Lower bounds from spin-reflection positivity for a C₁₂H₁₀ non-Kekulé diradical with two squares in the Pariser–Parr–Pople model

The molecule is C₁₂H₁₀, with the SMILES [CH2]C(=C)C=CC1=C2C=CC2=C1[CH2]. Its 12 carbons, numbered in that order, have one π orbital each, and the 13 bonds are 1–2–3, 4–5–…–12, 2–4, 6–11 and 7–10. The Hamiltonian is H = −t Σ hᵢⱼ + U Σ nᵢ↑nᵢ↓ + Σ Vᵢⱼ(nᵢ − 1)(nⱼ − 1), where hᵢⱼ = Σσ (c†ᵢσ cⱼσ + h.c.) hops along a bond. Here t = 2.4 eV and U = 8 eV. The geometry is idealized as flat, with bonds of 1.4 Å, regular rings, radial bonds from the rings and 120° angles in the chains; 1–2–4–5, 2–4–5–6 and 4–5–6–11 are trans. The last sum has each pair of atoms once. At r Å apart, Vᵢⱼ is the screened form U/(2√(1 + 0.6117r²)) rounded to 0.01 eV, which at the shortest distances gives 2.70 eV at 1.40 Å, 2.17 eV at 1.98 Å and 1.87 eV at 2.42 Å.

E(M) is the lowest energy of this finite lattice model with 12 π electrons and Sᶻ = M, that is, with total spin at least M. We certify these energies and the spin gap.

Bounds are rounded outwards (lower ones down, upper ones up), unless marked ≈. Differences and percentages come from the printed numbers.

Atoms 1, 3, 4, 6, 8, 10 and 12 form one sublattice, against five in the other, and we start from half the difference, M = 1. Exchange particles and holes for the down spins, with a sign on one sublattice. A state becomes a 792×792 matrix W, indexed by the occupations a of seven up electrons and b of seven down holes. H acts as L(W) = TW + WT + D∘W, where T is the spinless hopping, ∘ multiplies entries, and D(a, b) = ½Σᵢⱼ Vᵢⱼ(aᵢ − bᵢ)(aⱼ − bⱼ) with Vᵢᵢ = 8 eV. Moving one electron from atom 1 to 2 costs D = 8 − 2.7 = 5.3 eV. The matrix V has no eigenvalue below 4.55 eV, so the cross term −a·Vb is minus a Gram matrix.

Replacing a Hermitian W by |W| can't raise that term and changes no other, so some lowest state has W₀ ⪰ 0 (Lieb). If W ≻ 0 and L(W) ⪰ eW, then E(1) tr(W₀W) = tr(W₀L(W)) ≥ e tr(W₀W). This matrix form of Barta's bound needs only 792×792 factorizations for 627,264 amplitudes. The Hückel levels are ±6.117, ±4.502, ±3.258, ±2.400, ±0.906 and 0 (twice) eV. W = 1 has L(W) = 2T, so the lowest seven give e ≈ 2×(−17.183) = −34.366 eV. The best determinant found gives −20.34845 eV and a converged Lanczos vector −21.97359 eV. Errors below are measured from the latter, as shares of the correlation energy between the two, 1.62514 eV.

The matrix exp(−βT) is a projected spin-density-wave state, and multiplying its entries by exp(−gD), a Jastrow factor, keeps it positive (β and g are in 1/eV). With tr W² = 1 and δ = 10⁻⁷ added to the diagonal, the largest e and the Rayleigh quotient bracket E(1) (a dash is below −100):

β | g = 0 | g = 0.02 | g = 0.05 | g = 0.07 | g = 0.1
0.2 | [−24.9, −18.3] | [−25.1, −17.7] | [−25.9, −16.5] | [−26.4, −15.6] | [−27.2, −14.1]
0.4 | [–, −20.3] | [−61, −20.7] | [−23.6, −20.6] | [−23.6, −20.3] | [−24.5, −19.4]
0.5 | [–, −20.2] | [−89, −20.8] | [−27.1, −21.15] | [−23.3, −21.03] | [−23.9, −20.3]
1 | [–, −19.4] | [–, −20.3] | [−53, −21.27] | [−38, −21.54] | [−31.1, −21.43]
2 | [–, −18.9] | [–, −19.9] | [−85, −21.02] | [−67, −21.39] | [−53, −21.44]
5 | [–, −18.8] | [–, −19.8] | [–, −20.8] | [–, −21.27] | [–, −21.35]

The best lower bound here, at β = 0.5 and g = 0.07, errs by 82%, and the best upper bound, at β = 1 and g = 0.07, by 27%. The latter state's own lower bound is worse than that of W = 1. Lanczos vectors grown from W = 1 needn't be positive, so δ is tuned for their lower bounds.

steps | least eigenvalue of W | δ | E(1) ≥ | error | E(1) ≤ | error
4 | −0.03 | 0.1 | −27.79 | 358% | −18.107 | 238%
8 | −0.009 | 0.03 | −24.14 | 133% | −21.314 | 41%
12 | −0.007 | 0.1 | −27.64 | 349% | −21.780 | 12%
16 | −0.01 | 0.3 | −29.95 | 491% | −21.937 | 2.3%
24 | −2×10⁻⁴ | 0.001 | −25.56 | 221% | −21.97292 | 0.041%
32 | −2×10⁻⁵ | 3×10⁻⁴ | −23.29 | 81% | −21.97358 | 0.00062%

After 114 Lanczos steps, W's eigenvalues begin 0.849, 0.249, 0.206, 0.177 and 0.162, and seven of the 792 are below 10⁻⁷. With δ = 10⁻⁹ it proves −21.97360 ≤ E(1) ≤ −21.97359 eV, in 8.8 s. Other sectors go the same way.

M | size of W | free electrons | E(M) ≥ | E(M) ≤ | E(M) − E(M − 1)
0 | 924 | −34.366 | −21.9736 | −21.9735 | –
1 | 792 | −34.366 | −21.9736 | −21.9735 | [−0.0001, 0.0001]
2 | 495 | −32.554 | −20.8438 | −20.8437 | [1.1297, 1.1299]
3 | 220 | −27.754 | −17.8007 | −17.8006 | [3.0430, 3.0432]
4 | 66 | −21.238 | −13.6874 | −13.6873 | [4.1132, 4.1134]
5 | 12 | −12.234 | −8.0109 | −8.0107 | [5.6764, 5.6767]
6 | 1 | 0.000 | 0.0000 | 0.0000 | [8.0107, 8.0109]

So E(1) belongs to a triplet, no state lies more than 0.0001 eV below it, and the lowest state of higher spin is 1.1297 to 1.1299 eV above it, against 1.812 eV for free electrons.